Lower bounds from smaller clusters, for an exciton on a neutral double donor with hole mass 1 and electron mass 12

Five point charges move in continuous three-dimensional space, with H = Σ pᵢ²/2mᵢ + Σᵢ<ⱼ qᵢqⱼ/rᵢⱼ and ħ = 1. Particles 1 to 5 have charges +2, −1, −1, −1, +1 and masses ∞, 12, 12, 12, 1. E is the bottom of the spectrum. No exclusion principle is imposed, as if identical particles were bosons or all had different internal states. Labels such as 12 name groups of particles. Bound E by splitting H.

Bounds are rounded outwards (lower ones down, upper ones up). Gaps, and percentages of them, come from the printed numbers.

If H is split into pieces, E is at least the sum of their ground energies. An attraction −g/r with kinetic energy νk²/2, where the momentum k is conjugate to the separation, has the ground energy −g²/(2ν). An isolated pair has ν = 1/mᵢ + 1/mⱼ:
attracting pairs | g | ν | energy alone
12, 13, 14 | 2 | 1/12 | −24
25, 35, 45 | 1 | 13/12 | −6/13

Drop the repulsions (15, 23, 24, 34) and divide each particle's kinetic energy equally among its attractions. Rounded down, the pairs get ν₁₂ = ν₁₃ = ν₁₄ = 1/24; ν₂₅ = ν₃₅ = ν₄₅ = 0.375, so E ≥ −½[3 × 4/(1/24) + 3 × 1/0.375] = −148.00. Better, particle 2 gives all to 12; 3 gives all to 13; 4 gives all to 14; 5 gives 1/3 to 25, 1/3 to 35 and 1/3 to 45. Then ν₁₂ = ν₁₃ = ν₁₄ = 1/12; ν₂₅ = ν₃₅ = ν₄₅ = 1/3, and E ≥ −½[3 × 4/(1/12) + 3 × 1/(1/3)] = −76.50. Letting each k mix in the other particles' momenta was found to gain under 2%.

A triple can also keep part of a repulsion. Each takes a positive part of the kinetic form, which fixes its three ν (rounded here, with their shares of the isolated values; the rest of each is spent in triples that lack that pair). Its energy is at least inf (hφ)/φ for its Hamiltonian h and any φ > 0 (Barta). Here log φ is a polynomial of 255 terms in compactified distances, and Bernstein expansions verify the infimum. With optimized shares:
123 (and likewise 124, 134): potential −0.94/r₁₂ − 0.94/r₁₃ + 1/r₂₃, with ν₁₂ = 0.03848 (46%), ν₁₃ = 0.03848 (46%), ν₂₃ = 0.07015 (42%). Its pair 12 alone would have −11.48, and the triple is above −11.751.
125 (and likewise 135, 145): potential −0.12/r₁₂ − 1/r₂₅ + (2/3)/r₁₅, with ν₁₂ = 0.006249 (7.5%), ν₂₅ = 0.375852 (35%), ν₁₅ = 0.329336 (33%). Its pair 25 alone would have −1.330, and the triple is above −1.657, by a smaller φ of 107 terms.
No attraction goes to 235, 245 or 345. So E ≥ −3 × 11.751 − 3 × 1.657 ≥ −40.23.

From above, 300 correlated Gaussians give E ≤ −37.09, in ball arithmetic. Relative to that energy:
pieces | E ≥ | gap | seconds
pairs, equal shares | −148.00 | 299% | –
pairs, tuned shares | −76.50 | 106% | –
triples | −40.23 | 8.5% | 84
Thus −40.23 ≤ E ≤ −37.09, from the row for triples. Triples close 92% of the gap that pairs leave.

The rest is uncertified. The triples' own trial energies add up to −38.90, so up to about 42% of their gap comes from bounding them, and the rest from the splitting. With the repulsions dropped, the best triples would give about −76.1. In the Gaussian state the repulsion is 1.91 (15) and 25.5 (23, 24, 34), or 70% of the pairs' gap of 39.41. Each triple's mean in that state exceeds its bound. The last column is the loss, relative to |E|, of the best splitting without that triple and its copies.
triple | mean | excess, over all copies | loss without it
123 (×3) | −11.140 | 1.833 | 90%
125 (×3) | −1.226 | 1.293 | 8.3%

The relaxations' optimal ⟨1/r⟩, beside the Gaussian state's:
pairs | coupling | triples' optimum | Gaussians
12, 13, 14 | −2 | 16 | 16.5
15 | +2 | 0.85 | 0.954
23, 24, 34 | +1 | 6.5 | 8.50
25, 35, 45 | −1 | 1.3 | 0.953